Particular solutions in a notched pentagon

The vertices are A(0, 0), B(3, 2), C(4, 4), D(2, 3) and E(0, 3), anticlockwise. Enclose the lowest eigenvalues of the continuum −∇² with hard walls.

Bounds are rounded outwards (lower ones down, upper ones up), and the relative error ε is rounded up.

In polar coordinates about a corner, with θ = 0 on the next side and continuous across the polygon, write [ν] = J_ν(1.94r) sin νθ. If ν is a multiple of 180°/angle, this vanishes on both adjacent sides. The sum u of the terms below solves −∇²u = 1.94²u exactly, and is fitted to be small on the walls. Every fit starts from an accurate finite-element estimate of the level.

corner | angle | terms | r, θ at (1.2, 2) | value there
A | 56.31° | 2.24[3.197] | 2.332, 25.3° | 0.9414
B | 150.26° | 0.26[1.198] + 0.84[2.396] − 0.37[3.594] + 1.97[4.792] + 2.31[5.990] | 1.800, 116.6° | −0.5142
C | 36.87° | 2.22[4.882] | 3.441, 9.0° | 0.5610
D | 206.57° | 1.25[0.871] + 1.6[1.743] + 1.93[2.614] + 0.42[3.486] − 0.62[4.357] − 3.1[5.228] | 1.281, 51.3° | 1.6784
E | 90° | −3.38[2] + 1.03[4] | 1.562, 50.2° | −1.6669

side | u at its midpoint, corner by corner | proved bound on its size along the side
AB | 0.4965 − 0.3775 − 0.1088 = 0.0102 | 0.013
BC | −0.197 + 0.184 = −0.013 | 0.021
CD | −0.403 + 0.396 − 0.010 = −0.017 | 0.021
DE | 0.2738 + 0.2593 − 0.5318 = 0.0013 | 0.011
EA | −0.4447 − 0.1199 + 0.5671 = 0.0025 | 0.012

On the disc of radius 0.95 about (1.2, 2), the angular mean of u is 1.000 J₀(1.94r), whose square integrates to 1.000²π×0.95²(J₀² + J₁²), with J₀ = 0.315 and J₁ = 0.582 at the rim. So ‖u‖ ≥ 1.11. Then ε = (wall maximum)√area/‖u‖ ≤ 0.021√7/1.11 ≤ 0.051, and Moler–Payne puts a level between 1.94²/(1 ± ε), in [3.58, 3.97]. It is λ₁, since finite elements prove λ₂ ≥ 6.88. Longer sums, with the wavenumber refitted, give:

terms | relative error ε | lower | upper | time
16 | 0.053 | 3.58 | 3.99 | 90 ms
24 | 0.00048 | 3.7746 | 3.7783 | 0.1 s
32 | 7.4×10⁻⁵ | 3.77621 | 3.77678 | 0.2 s
40 | 7.7×10⁻⁶ | 3.776468 | 3.776527 | 0.2 s
48 | 4.3×10⁻⁷ | 3.7764957 | 3.7764990 | 0.2 s

With one corner left out and all 32 terms placed at the others, ε is 0.072 without D (ν = 0.871), 0.018 without B (ν = 1.198), 0.00051 without E (ν = 2), 0.00013 without A (ν = 3.197) and 9.8×10⁻⁵ without C (ν = 4.882).

Higher levels are enclosed in the same way, and numbered by finite-element bounds on their neighbours.

level | the one before ≤ | the next ≥ | ε, 48 terms | enclosure
2 | 3.78 | 9.90 | 3.0×10⁻⁶ | 6.943612 to 6.943655
3 | 6.95 | 11.0 | 4.3×10⁻⁶ | 10.017340 to 10.017427
4 | 10.1 | 14.8 | 5.7×10⁻⁶ | 11.21670 to 11.21684